Random springs in a harmonic rock-salt lattice: the zero-point energy

Atoms of mass 1 (A) and 3 (B) on the infinite rock-salt lattice (simple cubic, with A and B sites alternating) have one displacement x each. An A site (1/2 of all) has 6 neighbours, and a B site has 6 neighbours. A bond costs ½K(x_i − x_j)², with K = 1, and each site has a tether x². Independently, with probability 1/4, each bond has its stiffness multiplied by 4.
Bound the quantum ground-state energy per atom, e, with ħ = 1.

Bounds and ranges, including those in percent, are rounded outwards (lower ends down, upper ends up). Gaps and other percentages come from the printed bounds.

Let ξ = 1 or 4 be the factor on a bond's stiffness, so that ξ_k = ⟨ξᵏ⟩ = 7/4, 19/4, 67/4, 259/4. With D the force-constant matrix in mass-weighted coordinates, e = ½ tr √D per atom. This is 1.10214 to 1.10215 if every ξ = 1, and 1.97240 to 1.97241 if every ξ = 4. It is jointly concave in the ξ's and, as a trace norm, jointly convex in their square roots. By Jensen's inequality, the uniform crystal with ξ = 7/4 gives e ≤ 1.3730, and that with ξ = 25/16 = ⟨√ξ⟩² gives e ≥ 1.3105. Raising one ξ lowers D^(−1/2), and with it the slope of e in any other, so e is also concave in the probability. Two pure domains thus give e ≥ 3/4 × 1.10214 + 1/4 × 1.97240 ≥ 1.3197.

At most μ₀ = 1 mode per atom can have ω > 0. The moments μ_k = tr Dᵏ per atom are sums over closed walks on the springs. Staying on one has the weight K(1/m_i + 1/m_j), and stepping to another at the same atom ±K/m (a tether is a spring with one end fixed). Using one bond j times brings a factor ξ_j:
μ₁ = 4/3 + 4ξ₁ = 25/3
μ₂ = 20/9 + (40/3)ξ₁ + (16/3)ξ₂ + (50/3)ξ₁² = 7339/72
μ₃ = 112/27 + (112/3)ξ₁ + (80/3)ξ₂ + (280/3)ξ₁² + (64/9)ξ₃ + (200/3)ξ₁ξ₂ + (560/9)ξ₁³ = 160783/108
μ₄ = 656/81 + (2624/27)ξ₁ + 96ξ₂ + (3280/9)ξ₁² + (1280/27)ξ₃ + 480ξ₁ξ₂ + (13120/27)ξ₁³ + (256/27)ξ₄ + (3200/27)ξ₁ξ₃ + (670/9)ξ₂² + (1460/3)ξ₁²ξ₂ + (1664/9)ξ₁⁴ = 30740867/1296

Now 2e sums ω over the modes, and μ_k sums ω²ᵏ. By Hölder's inequality, e ≤ ½√(μ₀μ₁) ≤ 1.4434 and e ≥ ½√(μ₁³/μ₂) ≥ 1.1913. Polynomials that are nonnegative for ω ≥ 0 and have no odd power beyond ω, summed over the modes, do better:
(ω − 2)²(ω − 4)²(ω² + 12ω + 44) = ω⁶ − 48ω⁴ + 1200ω² − 3456ω + 2816 ≥ 0, so 6912e ≤ 2816μ₀ + 1200μ₁ − 48μ₂ + μ₃, or e ≤ 1.3617.
ω(ω − 3)²(ω − 4)²(61ω³ + 854ω² + 4309ω + 8232) = 61ω⁸ − 3194ω⁶ + 64621ω⁴ − 762480ω² + 1185408ω ≥ 0, so 2370816e ≥ 762480μ₁ − 64621μ₂ + 3194μ₃ − 61μ₄, or e ≥ 1.2971.

Such polynomials with n double roots need the moments up to μ_2n, and the best roots are Gauss nodes. The moments are exact, from an expansion in the fluctuations of ξ with the listed number of terms.
n | μ_2n/μ_(2n−1) | terms | e ≥ | e ≤ | gap/upper bound | seconds from n − 1 to n
2 | 15.9 | 524 | 1.3091 | 1.3617 | 3.9% | 0.005
3 | 17.6 | 6580 | 1.3431 | 1.3552 | 0.89% | 0.02
4 | 18.9 | 79930 | 1.3501 | 1.3542 | 0.30% | 0.3
5 | 20.1 | 954486 | 1.35220 | 1.35386 | 0.12% | 5
In all, 1.35220 ≤ e ≤ 1.35386.

The random mixture lies 2.4% to 2.6% above two pure domains. At other probabilities, with n = 4:
probability | μ₁ | μ₂ | e ≥ | e ≤ | excess over domains
0.1 | 98/15 | 1099/18 | 1.20384 | 1.20630 | 1.2% to 1.5%
0.5 | 34/3 | 3331/18 | 1.5765 | 1.5807 | 2.5% to 2.9%
0.75 | 43/3 | 20659/72 | 1.7821 | 1.7856 | 1.5% to 1.8%
0.9 | 242/15 | 6427/18 | 1.89695 | 1.89969 | 0.6% to 0.8%